Boundary terms in a cluster bound for the Kondo lattice model on the two-leg ladder at n = 5/6

Spin-½ electrons move on an infinite one-dimensional lattice with sites A and B in each cell. Each site i also has a localized spin ½, labelled i′. Each cell's bonds, with the far end's cell offset in brackets, are of two types:
  α (legs): A–A(1), B–B(1)
  β (rungs): A–B
Each site has three bonds.

  H = −Σ_bonds t T_ij + Σ_sites J_K S_i·S_i′,

with T_ij = Σ_σ (c†_iσ c_jσ + h.c.), n_i = n_i↑ + n_i↓ and S_i the spin at i. Here t = 1 and J_K = −4. There are n = 5/6 electrons per site, or 5/3 per cell, and e is the ground-state energy per site.

Take the cluster A0 B0 A1, with sites numbered 1 to 3 in that order. Sites are named by position, so B1 is site B of cell 1. Which equalities between the means of equivalent operators raise its lower bound on e most, starting from equal weights?

Bounds are rounded outwards (lower ones down, upper ones up). Gaps and percentages come from the printed numbers.

Averaging a ground state over the lattice's symmetries keeps its energy and gives equivalent terms equal means. All sites are equivalent. So if a cluster operator h has the same total coefficient, for each type of term, as one cell of H − μ Σ n_i, then 2e − (5/3)μ = ⟨h⟩, which is at least the lowest level λ of h over all sectors of particle number and Sᶻ. Each bound has its own best μ, and a cluster's means refer to a mixture of the lowest states of h with the right density. The cluster has the bonds α 13, β 12. Equal weights give
  h = −2 T_13 − T_12 − (8/3)(S_1·S_1′ + S_2·S_2′ + S_3·S_3′) − μ[(2/3)(n_1 + n_2 + n_3)],
and e ≥ −2.5853 at μ ≈ −0.84. The largest sector has 56 states. Some of the means that should agree are (uncertified)
  S_1·S_1′ 0.102, S_2·S_2′ 0.131, S_3·S_3′ 0.120;
  n_1 0.978, n_2 0.615, n_3 0.908.

Upper bounds come from trial states. Uncorrelated sites, filled at random so as to minimize just the on-site terms, have energy −5/6. A Fermi sea among frozen local spins (hardly any net spin) gives e ≤ −1.6930. Matrix-product states of bond dimension 16, 40 and 100 give e ≤ −1.6761, −1.7378 and −1.7594. A gap is the distance from a lower bound to −1.7594, relative to the energy −5/6 + 1.7594 ≈ 0.9261 gained over the uncorrelated sites.

If operators F and G are equivalent in the lattice, a multiple of F − G may be added to h, and the best one forces ⟨F⟩ = ⟨G⟩. We write d_i = n_i↑ n_i↓ and X_ij = Σ_σ (c†_iσ c_jσ + h.c.) n_i,−σ. For the five types of operator whose means disagree most, among simple ones on up to three orbitals, imposing just the most violated relation gives
  n_1 − n_2, with mean 0.363: e ≥ −2.5312;
  d_1 − d_2, with mean 0.180: e ≥ −2.5050;
  X_12 − X_21, with mean 0.158: e ≥ −2.5668;
  S_1·S_2′ − S_1′·S_2, with mean 0.089: e ≥ −2.5790;
  n_2 d_1 − n_1 d_2, with mean 0.080: e ≥ −2.5397.
Each step below makes such trials and keeps the best, reoptimizing all coefficients. An arrow is a translation, and ~ another symmetry.
step | F | G | their sites | ⟨F⟩, ⟨G⟩ before | both after | lower bound | its rise as a share of the starting gap
1 | d_1 | d_2 | A0 ~ B0 | 0.214, 0.034 | 0.127 | −2.5050 | 10%
2 | n_3 | n_2 | A1 ~ B0 | 0.928, 0.758 | 0.838 | −2.4969 | 1.0%
3 | S_1·S_2′ | S_1′·S_2 | A0 B0 ~ A0 B0 | −0.038, −0.130 | −0.028 | −2.4895 | 0.9%
4 | n_1 S_2·S_2′ | n_2 S_1·S_1′ | A0 B0 ~ B0 A0 | 0.108, 0.063 | 0.090 | −2.4708 | 2.3%
5 | n_1 | n_3 | A0 → A1 | 0.878, 0.811 | 0.833 | −2.4677 | 0.4%
6 | n_1 S_1′·S_2 | n_2 S_1·S_2′ | A0 B0 ~ B0 A0 | −0.053, −0.095 | −0.079 | −2.4655 | 0.3%
7 | n_1 S_1′·S_3′ | n_3 S_1′·S_3′ | A0 A1 ~ A1 A0 | −0.189, −0.248 | −0.269 | −2.4628 | 0.3%
8 | n_2 d_3 | n_3 d_2 | B0 A1 ~ A1 B0 | 0.085, 0.070 | 0.085 | −2.4622 | 0.1%
9 | S_2·S_2′ | S_1·S_1′ | B0 ~ A0 | 0.121, 0.106 | 0.113 | −2.4596 | 0.3%

At step 4 the largest mismatch, 0.099 between n_2 S_2′·S_3′ and n_3 S_2′·S_3′, would have gained 0.0047, against 0.0187 for the one kept. Steps 1, 3, 4, 6, 7 and 8 bring in operators that h did not contain. Rounded to three decimals, the final certificate, at μ = −1.099, adds to h
  0.011(d_1 − d_2) + 0.656(n_3 − n_2) + 0.406(S_1·S_2′ − S_1′·S_2) + 1.702(n_1 S_2·S_2′ − n_2 S_1·S_1′) + 0.589(n_1 − n_3) + 0.253(n_1 S_1′·S_2 − n_2 S_1·S_2′) + 0.13(n_1 S_1′·S_3′ − n_3 S_1′·S_3′) + 0.195(n_2 d_3 − n_3 d_2) + 0.701(S_2·S_2′ − S_1·S_1′).
With 0, 1, 2, … electrons the lowest levels are about 0.00, −1.99, −3.087, −3.087, −3.087, −0.22, 4.40. The proved minimum gives e ≥ [−3.0875 − 1.099 × 5/3]/2 ≥ −2.4596.

Optimizing the weights of H's terms imposes 4 relations and gives −2.4713. Whole families (on any orbitals, primed or not), with S_ij = ½ c†_i σ c_j + h.c. (σ being the Pauli matrices), add to that:
family | more relations | lower bound | share of that gap closed
+ n_k S_i·S_j | 9 | −2.4551 | 2.3%
+ d_k S_i·S_j | 9 | −2.4576 | 1.9%
+ S_k·S_ij | 3 | −2.4641 | 1.0%
+ X_ij | 3 | −2.4645 | 1.0%
+ n_i d_j | 3 | −2.4652 | 0.9%
+ S_i·S_j | 3 | −2.4662 | 0.7%
+ d_i | 2 | −2.4705 | 0.1%
+ the families on up to two orbitals together | 11 | −2.4564 | 2.1%
+ the families on up to three orbitals together | 32 | −2.4477 | 3.3%
The single families' largest mismatches at the optimized weights are n_2 S_1·S_2′ −0.058 against n_1 S_1′·S_2 −0.141; d_2 S_1·S_2′ 0.004 against d_1 S_1′·S_2 −0.017; S_1′·S_12 0.056 against S_2′·S_12 −0.036; X_21 0.489 against X_12 0.417; n_2 d_1 0.062 against n_1 d_2 0.034; S_1·S_2′ −0.082 against S_1′·S_2 −0.148; d_1 0.137 against d_2 0.126.
The last row took 0.2 s from a warm start, and the nine chosen relations reach 91% of its gain over their starting point.

The gap 0.6883 of the best bound splits among the terms of H by the difference of their uncertified means:
term | coefficient per site | mean in the bound | in the best trial state | part of the gap
S_i·S_i′ | −4 | 0.11282 | 0.14248 | −0.1186
T_ij on α bonds | −1 | 1.47832 | 0.84090 | 0.6374
T_ij on β bonds | −0.5 | 1.03611 | 0.69735 | 0.1694
These approximate parts add up to 0.6882.

Result: −2.4477 ≤ e ≤ −1.7594, a gap of 74%. The lower bound comes from adding the families on up to three orbitals together, by a separate certificate that is not shown. The best mean-field energy found, −1.6930, is too high by 0.0664 to 0.7547.